The second electron miniband of a CdZnSe/ZnSe superlattice with seven layers in 21.9 nm

At zero in-plane momentum, an electron's envelope u(z) has H = −(d/dz) p (d/dz) + V, with p = (38.1/m) meV nm² for a relative mass m. These model layers repeat without end:

layer | material | d (nm) | V (meV) | m
1 | ZnSe | 1.5 | 250 | 0.16
2 | Cd0.3Zn0.7Se | 7 | 0 | 0.14
3 | ZnSe | 1.2 | 250 | 0.16
4 | Cd0.3Zn0.7Se | 5 | 0 | 0.14
5 | Cd0.15Zn0.85Se | 1 | 120 | 0.15
6 | ZnSe | 1.2 | 250 | 0.16
7 | Cd0.3Zn0.7Se | 5 | 0 | 0.14

Enclose miniband 2 for all Bloch vectors, in meV.

All bounds are rounded outwards (lower ones down, upper ones up). Widths, gaps and percentages come from the printed bounds.

A free (Neumann) cut lets u jump, so it can only lower the levels. A hard (Dirichlet) one forces u = 0, and can only raise them. Neither leaves any dependence on the Bloch vector. Cutting all seven interfaces leaves boxes with levels V + p(jπ/d)², from j = 0 if free and j = 1 if hard. Here p ≈ 238.13, 272.143, 238.13, 272.143, 254.0, 238.13, 272.143 and pπ²/d² ≈ 1045, 54.82, 1632, 107.4, 2507, 1632, 107.4. Rounded outwards, the free levels start 0, 0, 0 and the hard ones 55, 108, 108.

Cutting through the middles of layers 1, 3 and 6 leaves three wells.

between layers | lowest free levels ≥ | lowest hard levels ≤
1 and 3 | 23.5, 97.3 | 38.8, 155.0
3 and 6 | 35.7, 141.5 | 56.9, 224.5
6 and 1 | 35.8 | 67.1

Sorted, these put miniband 2 in [35.7, 56.9] and miniband 3 above 35.8, which doesn't separate them.

Each level is certified by a count. A layer's solution with end values u and w gives ⟨H − E⟩ = a(u² + w²) − 2buw, where q = √(|E − V|/p), a = pq cot qd and b = pq/sin qd (hyperbolic if E < V). Adding these forms gives an exact Schur complement, a cyclic matrix in which neighbouring interfaces couple by −b (the last by +b if u is antiperiodic). So the levels below E number Σ ⌊qd/π⌋, over layers with E > V, plus that matrix's negative pivots (Wittrick–Williams).

By Floquet theory the bottom of miniband 2 is the second antiperiodic level. At E = 41.4, with p and q unrounded in the later columns:

layer | E − V | q | qd | a | b
1 | −208.6 | 0.9360 | 1.404 | 251.49 | 116.52
2 | 41.4 | 0.3900 | 2.730 | −243.31 | 265.46
3 | −208.6 | 0.9360 | 1.123 | 275.61 | 162.13
4 | 41.4 | 0.3900 | 1.950 | −42.32 | 114.27
5 | −78.6 | 0.5563 | 0.556 | 279.67 | 241.36
6 | −208.6 | 0.9360 | 1.123 | 275.61 | 162.13
7 | 41.4 | 0.3900 | 1.950 | −42.32 | 114.27

From the interface before layer 1, the diagonal is 209.17, 8.18, 32.30, 233.29, 237.35, 555.28, 233.29 and the corner entry 114.27. These rounded entries have pivots 209, −56.7, 1275, 213, 176, 224, 2.4, of the same signs as the exact ones, so the count is 0 + 1 = 1 and the bottom is above 41.4.

The top of miniband 2 is the second periodic level. At E = 45.5:

layer | E − V | q | qd | a | b
1 | −204.5 | 0.9267 | 1.390 | 249.86 | 117.19
2 | 45.5 | 0.4089 | 2.862 | −387.91 | 403.56
3 | −204.5 | 0.9267 | 1.112 | 274.20 | 162.76
4 | 45.5 | 0.4089 | 2.044 | −57.04 | 125.04
5 | −74.5 | 0.5416 | 0.542 | 278.36 | 242.00
6 | −204.5 | 0.9267 | 1.112 | 274.20 | 162.76
7 | 45.5 | 0.4089 | 2.044 | −57.04 | 125.04

From the interface before layer 1, the diagonal is 192.82, −138.05, −113.71, 217.16, 221.32, 552.56, 217.16 and the corner entry −125.04. These rounded entries have pivots 193, −209, 665, 177, 133, 113, −1.7, of the same signs as the exact ones, so the count is 0 + 2 = 2 and the top is below 45.5.

Bisecting on the same count gives the levels for each choice of cut:

cut at | bottom ≥ | top ≤ | excess over the last row's width | time
every interface | 0 | 108 | 2614% | –
every barrier | 35.7 | 56.9 | 433% | 0.4 s
middle of layer 1 only | 40.13 | 45.46 | 34% | 0.1 s on average
middle of layer 2 only | 29.0 | 51.4 | 463% | –
middle of layer 3 only | 36.5 | 46.7 | 156% | –
middle of layer 4 only | 38.5 | 49.7 | 181% | –
middle of layer 5 only | 33.5 | 51.2 | 345% | –
middle of layer 6 only | 40.58 | 48.89 | 109% | –
middle of layer 7 only | 40.97 | 46.53 | 40% | –
no cut | 41.48 | 45.46 | – | 72 ms

The free cut in layer 3 loses about 5.0 at the bottom. Adding γu² just after it and subtracting γu² just before it changes nothing in the uncut crystal, but makes the bound 40.40 at γ = 95, 41.48 at γ = 190 and 38.19 at γ = 380 meV nm. These γ are chosen from the uncut crystal's edge state, as about half, once and twice its p(du/dz)/u ≈ 189 there.

With no cut, the bottom is also at most 41.49 and the top at least 45.45, so the width lies in [3.96, 3.98]. Miniband 1 ends in [28.32, 28.33], so the gap below lies in [13.15, 13.17]. Miniband 3 starts in [51.35, 51.36], so the gap above lies in [5.89, 5.91].